21 free fermions in a floor plan of eleven rectangles

A · · · ·
B C · · ·
D E F · ·
G H I J K

The lettered columns are 1, 1, 2, 1 and 1 wide, and the rows, from the top, 1, 2, 2 and 1 high. Spinless fermions fill the lowest 21 levels λₙ of the continuum −∇² in their union, which has hard walls. Bound each level and the total energy. What would spin change?

Bounds are rounded outwards (lower ones down, upper ones up). Gaps and percentages come from the printed bounds.

With area 19, the Li–Yau bound on the sum is 2π×21²/19 ≥ 145.8. Cutting the region into rectangles, and freeing each side that isn't entirely wall, lowers every level. A rectangle's levels are π² times the sum of (half-waves/length)² along x and y:

piece | size | hard on | levels/π²
A | 1×1 | left, right, top | 1 + (1/2)² = 5/4; too high: 1 + (3/2)² = 13/4
BC | 2×2 | left, right | (1/2)² + 0 = 1/4; (1/2)² + (1/2)² = 1/2; 1 + 0 = 1; (1/2)² + 1 = 5/4; 1 + (1/2)² = 5/4; too high: 1 + 1 = 2
DEFGHI | 4×3 | left, bottom | (1/8)² + (1/6)² = 25/576; (3/8)² + (1/6)² = 97/576; (1/8)² + (1/2)² = 17/64; (3/8)² + (1/2)² = 25/64; (5/8)² + (1/6)² = 241/576; (5/8)² + (1/2)² = 41/64; (1/8)² + (5/6)² = 409/576; (7/8)² + (1/6)² = 457/576; (3/8)² + (5/6)² = 481/576; (7/8)² + (1/2)² = 65/64; (5/8)² + (5/6)² = 625/576; (9/8)² + (1/6)² = 745/576; (1/8)² + (7/6)² = 793/576; (7/8)² + (5/6)² = 841/576; too high: (3/8)² + (7/6)² = 865/576
JK | 2×1 | right, bottom, top | (1/4)² + 1 = 17/16; too high: (3/4)² + 1 = 25/16

Hard partitions raise every level:

piece | size | levels/π²
A | 1×1 | 1 + 1 = 2; too high: 1 + 2² = 5
BC | 2×2 | (1/2)² + (1/2)² = 1/2; (1/2)² + 1 = 5/4; 1 + (1/2)² = 5/4; 1 + 1 = 2; too high: (1/2)² + (3/2)² = 5/2
DEFGHI | 4×3 | (1/4)² + (1/3)² = 25/144; (1/2)² + (1/3)² = 13/36; (1/4)² + (2/3)² = 73/144; (3/4)² + (1/3)² = 97/144; (1/2)² + (2/3)² = 25/36; (3/4)² + (2/3)² = 145/144; (1/4)² + 1 = 17/16; 1 + (1/3)² = 10/9; (1/2)² + 1 = 5/4; 1 + (2/3)² = 13/9; (3/4)² + 1 = 25/16; (5/4)² + (1/3)² = 241/144; (1/4)² + (4/3)² = 265/144; 1 + 1 = 2; too high: (5/4)² + (2/3)² = 289/144
JK | 2×1 | (1/2)² + 1 = 5/4; 1 + 1 = 2; too high: (3/2)² + 1 = 13/4

Crouzeix–Raviart levels μₙ on triangles of diameter at most h give 1/λₙ ≤ 1/μₙ + (0.1893h)² (Liu). This proves λ₂₄ ≥ 20.5, which lets the Lehmann–Goerisch method turn 23 piecewise polynomial Ritz functions into lower bounds. Level by level, there are four lower bounds and two upper ones:

n | ≥ cut | ≥ enclosing 6×6 box | ≥ Liu | ≥ Lehmann | ≤ Ritz | ≤ partitioned
1 | 0.42 | 0.54 | 1.54 | 1.5562 | 1.5563 | 1.72
2 | 1.66 | 1.37 | 2.98 | 2.9977 | 2.9978 | 3.57
3 | 2.46 | 1.37 | 3.77 | 3.7917 | 3.7918 | 4.94
4 | 2.62 | 2.19 | 4.81 | 4.8489 | 4.8490 | 5.01
5 | 3.85 | 2.74 | 6.00 | 6.0583 | 6.0584 | 6.65
6 | 4.12 | 2.74 | 6.54 | 6.5906 | 6.5907 | 6.86
7 | 4.93 | 3.56 | 7.86 | 7.9521 | 7.9522 | 9.94
8 | 6.32 | 3.56 | 8.86 | 8.9827 | 8.9829 | 10.49
9 | 7.00 | 4.66 | 10.24 | 10.3843 | 10.3845 | 10.97
10 | 7.83 | 4.66 | 10.49 | 10.6235 | 10.6237 | 12.34
11 | 8.24 | 4.93 | 10.64 | 10.7760 | 10.7762 | 12.34
12 | 9.86 | 5.48 | 11.23 | 11.3695 | 11.3697 | 12.34
13 | 10.02 | 5.48 | 11.92 | 12.0771 | 12.0773 | 12.34
14 | 10.48 | 6.85 | 12.91 | 13.0915 | 13.0918 | 14.26
15 | 10.70 | 6.85 | 13.53 | 13.7408 | 13.7413 | 15.43
16 | 12.33 | 7.12 | 14.51 | 14.7512 | 14.7516 | 16.52
17 | 12.33 | 7.12 | 15.26 | 15.5159 | 15.5167 | 18.17
18 | 12.33 | 7.95 | 16.14 | 16.4162 | 16.4172 | 19.74
19 | 12.76 | 7.95 | 16.31 | 16.6124 | 16.6145 | 19.74
20 | 13.58 | 8.77 | 17.27 | 17.5766 | 17.5793 | 19.74
21 | 14.41 | 9.32 | 18.53 | 18.8908 | 18.8966 | 19.74

Below, bracketing sums the cut and partitioned columns, and the finer Liu row and the last row sum theirs. The other rows are separate runs. Rows with a polynomial degree use Lehmann–Goerisch and Ritz, on meshes that are plain or graded towards the re-entrant corners. Liu's totals are compared with the last upper bound.

method | size | total ≥ | total ≤ | gap/upper | time
bracketing | 4 and 4 pieces | 168 | 253 | 34% | –
Liu, h = 0.56 | 372 edges | 183.8 | – | 18% | 70 ms
Liu, h = 0.14 | 6240 edges | 221.3 | – | 1.5% | 0.8 s
degree 2 | 109 functions | no bound, as Ritz value 23 is 24.55 | 243.7 | – | 9 ms
degree 3 | 262 functions | 215 | 227 | 5.3% | 30 ms
degree 3, graded | 568 functions | 218.5 | 225.7 | 3.2% | 50 ms
degree 5, graded | 2506 functions | 224.604 | 224.620 | 0.0071% | 0.2 s

With spin ½, the 21 particles can share orbitals.

up, down | lower | upper | share of the polarized energy
20, 1 | 207.26 | 207.28 | 92%
19, 2 | 192.69 | 192.70 | 86%
18, 3 | 179.86 | 179.88 | 80%
17, 4 | 168.30 | 168.31 | 75%
16, 5 | 158.84 | 158.85 | 71%
15, 6 | 150.68 | 150.69 | 67%
14, 7 | 144.89 | 144.90 | 65%
13, 8 | 140.78 | 140.79 | 63%
12, 9 | 139.09 | 139.10 | 62%
11, 10 | 138.34 | 138.36 | 62%